A particle in a polyomino of 22 squares

· · · A · · ·
· B C D E F ·
· G H I J K L
· M N · O P Q
· R S · · · ·
T U V · · · ·

A to V are unit squares. Bound the lowest eigenvalue λ of the continuum −∇² in the lettered region, with ψ = 0 on its walls. Where is the coarse lower bound's slack?

Bounds are rounded outwards (lower ones down, upper ones up). Gaps come from the printed bounds.

Enlarging the region lowers λ, so the enclosing 7×6 box gives λ ≥ π²(1/49 + 1/36) ≥ 0.4755. Rounding it into a disc of the same area 22 also lowers it (Faber–Krahn), so λ ≥ 2.4048²π/22 ≥ 0.8258. Along a wall-to-wall chord of length ℓ, the kinetic energy is at least π²/ℓ² per unit probability. Summed over the axis-parallel chords through a point, 1/ℓ² is 1/36 + 1/25 = 61/900 in G and H; 1/25 + 1/25 = 2/25 in B and C; 1/36 + 1/9 = 5/36 in I, J and K; 1/25 + 1/9 = 34/225 in D, E, F, U and V; 1/9 + 1/9 = 2/9 in O and P; 1/36 + 1/4 = 5/18 in L; and no less in A, M, N, Q, R, S and T. So λ ≥ 61π²/900 ≥ 0.6689.

The inscribed 5×2 rectangle BCDEFGHIJK gives λ ≤ 29π²/100 ≤ 2.863. A better trial state mixes the normalized ground states of four rectangles, each extended by zero: u₁ on BCDEFGHIJK (5×2, level 2.863), u₂ on BCGHMNRSUV (2×5, level 2.863), u₃ on EFJKOP (2×3, level 3.565) and u₄ on JKLOPQ (3×2, level 3.565). Where they overlap, (∫uᵢuⱼ, ∫∇uᵢ·∇uⱼ) is (0.207, 0.165) for u₁u₂; (0.369, 0.551) for u₁u₃; (0.105, −0.308) for u₁u₄; (0.656, 1.44) for u₃u₄. These are rounded to the safe side, and ψ = 10u₁ + 6u₂ + 3u₃ + 5u₄ has ∫ψ² ≥ 247.16 and ∫|∇ψ|² ≤ 575.838, so λ ≤ 2.330.

Hersch's method gives each shared edge its own number p, and adds p∫ψ² over that edge to the energy on one side and −p∫ψ² on the other, which changes nothing in total. Each square then separates into intervals with these Robin coefficients at their ends (∞ at walls), and λ is at least the lowest square's level. The table gives each interval's two coefficients and its ground state, with rounded constants and coordinates measured within the square, and adds up the exact levels, each rounded down.

square | x ends: ground state | y ends: ground state | level ≥
A | (∞, ∞): sin(πx) | (−2.84, ∞): sinh(2.82(1−y)) | 9.869 − 7.952 = 1.917
B | (∞, −0.78): sin(0.795x) | (−0.54, ∞): sin(1.12(1−y)) | 0.631 + 1.259 = 1.890
C | (0.78, −0.52): sinh(0.366x + 0.51) | (−0.22, ∞): sin(1.42(1−y)) | −0.135 + 2.007 = 1.872
D | (0.52, 0.27): cos(0.854x − 0.55) | (−0.15, 2.84): sin(1.07(1−y) + 0.36) | 0.728 + 1.147 = 1.875
E | (−0.27, 0.38): sin(0.0845(1−x) + 0.22) | (−0.28, ∞): sin(1.37(1−y)) | 0.007 + 1.874 = 1.881
F | (−0.38, ∞): sin(1.28(1−x)) | (−0.92, ∞): sin(0.486(1−y)) | 1.645 + 0.236 = 1.881
G | (∞, −0.62): sin(1.03x) | (0.35, 0.54): cos(0.906y − 0.37) | 1.057 + 0.820 = 1.877
H | (0.62, 0.3): cos(0.914x − 0.60) | (1.07, 0.22): cos(1.02y − 0.81) | 0.834 + 1.042 = 1.876
I | (−0.3, −0.51): cosh(0.939x − 0.33) | (∞, 0.15): sin(1.66y) | −0.883 + 2.758 = 1.875
J | (0.51, 0.23): cos(0.825x − 0.55) | (1.23, 0.28): cos(1.09y − 0.84) | 0.681 + 1.197 = 1.878
K | (−0.23, 1.43): sin(0.784(1−x) + 0.50) | (0.52, 0.92): cos(1.12y − 0.43) | 0.614 + 1.257 = 1.871
L | (−1.43, ∞): sinh(1.19(1−x)) | (0.45, ∞): sin(1.81(1−y)) | −1.407 + 3.290 = 1.883
M | (∞, −0.35): sin(1.31x) | (0.86, −0.35): sin(0.422y + 0.46) | 1.715 + 0.178 = 1.893
N | (0.35, ∞): sin(1.77(1−x)) | (0.76, −1.07): cosh(1.11y + 0.83) | 3.120 − 1.243 = 1.877
O | (∞, 0.07): sin(1.61x) | (∞, −1.23): sinh(0.850y) | 2.605 − 0.723 = 1.882
P | (−0.07, 0.86): cos(0.757x + 0.092) | (∞, −0.52): sin(1.14y) | 0.572 + 1.309 = 1.881
Q | (−0.86, ∞): sin(0.639(1−x)) | (∞, −0.45): sin(1.22y) | 0.408 + 1.479 = 1.887
R | (∞, 0.08): sin(1.62x) | (0.85, −0.86): cosh(0.862y + 2.5) | 2.624 − 0.744 = 1.880
S | (−0.08, ∞): sin(1.52(1−x)) | (1.16, −0.76): sinh(0.653y + 0.64) | 2.304 − 0.427 = 1.877
T | (∞, −2.84): sinh(2.82x) | (∞, ∞): sin(πy) | −7.952 + 9.869 = 1.917
U | (2.84, 0.04): sin(1.20x + 0.40) | (∞, −0.85): sin(0.661y) | 1.447 + 0.436 = 1.883
V | (−0.04, ∞): sin(1.54(1−x)) | (∞, −1.16): sinh(0.704y) | 2.386 − 0.496 = 1.890

Hence λ ≥ 1.871, set by K. Subdividing tightens this. Each row below uses the optimal p on its grid for the lower bound, and Rayleigh–Ritz with piecewise biquadratic functions for the upper one. Graded parts grow as 1:3:5:… from both ends.

parts per side | numbers p | functions | lower | upper | gap/upper | time
1 | 30 | 61 | 1.878 | 2.097 | 10% | 9 ms
2 equal | 148 | 297 | 1.960 | 2.075 | 5.5% | 20 ms
4 equal | 648 | 1297 | 2.013 | 2.066 | 2.6% | 70 ms
8 equal | 2704 | 5409 | 2.040 | 2.063 | 1.1% | 0.4 s
8 graded | 2704 | 5409 | 2.048 | 2.061 | 0.63% | 0.3 s
16 graded | 11040 | 22081 | 2.0569 | 2.0604 | 0.17% | 1.4 s

The certificate's 1.871 closes 85% of the gap between Faber–Krahn's 0.8258 and the upper bound 2.0604.

With undivided squares, the best p makes all 22 levels equal, and their Lagrange multipliers act as probabilities. On the best trial state the 22 inequalities have a total slack of 2.0604 − 1.878 ≈ 0.18. The shares, uncertified, are:

square | multiplier | trial probability | slack
J | 17.8% | 17.8% | 27.3%
K | 11.5% | 12.0% | 12.8%
H | 11.0% | 10.9% | 20.8%
D | 12.1% | 10.8% | 14.1%
I | 10.7% | 10.5% | 6.0%
E | 8.9% | 9.3% | 2.8%
C | 5.7% | 6.2% | 2.7%
P | 4.3% | 4.3% | 0.4%
G | 3.2% | 3.6% | 0.5%
F | 2.7% | 3.0% | 2.0%
O | 2.9% | 2.7% | 3.8%
N | 2.6% | 2.4% | 3.2%
M | 2.0% | 1.9% | 0.2%
B | 1.0% | 1.3% | <0.1%
L | 1.3% | 1.2% | 1.8%
Q | 0.9% | 0.8% | 0.1%
S | 0.4% | 0.5% | <0.1%
A | 0.4% | 0.2% | 1.3%
the other four together | 0.6% | 0.6% | 0.2%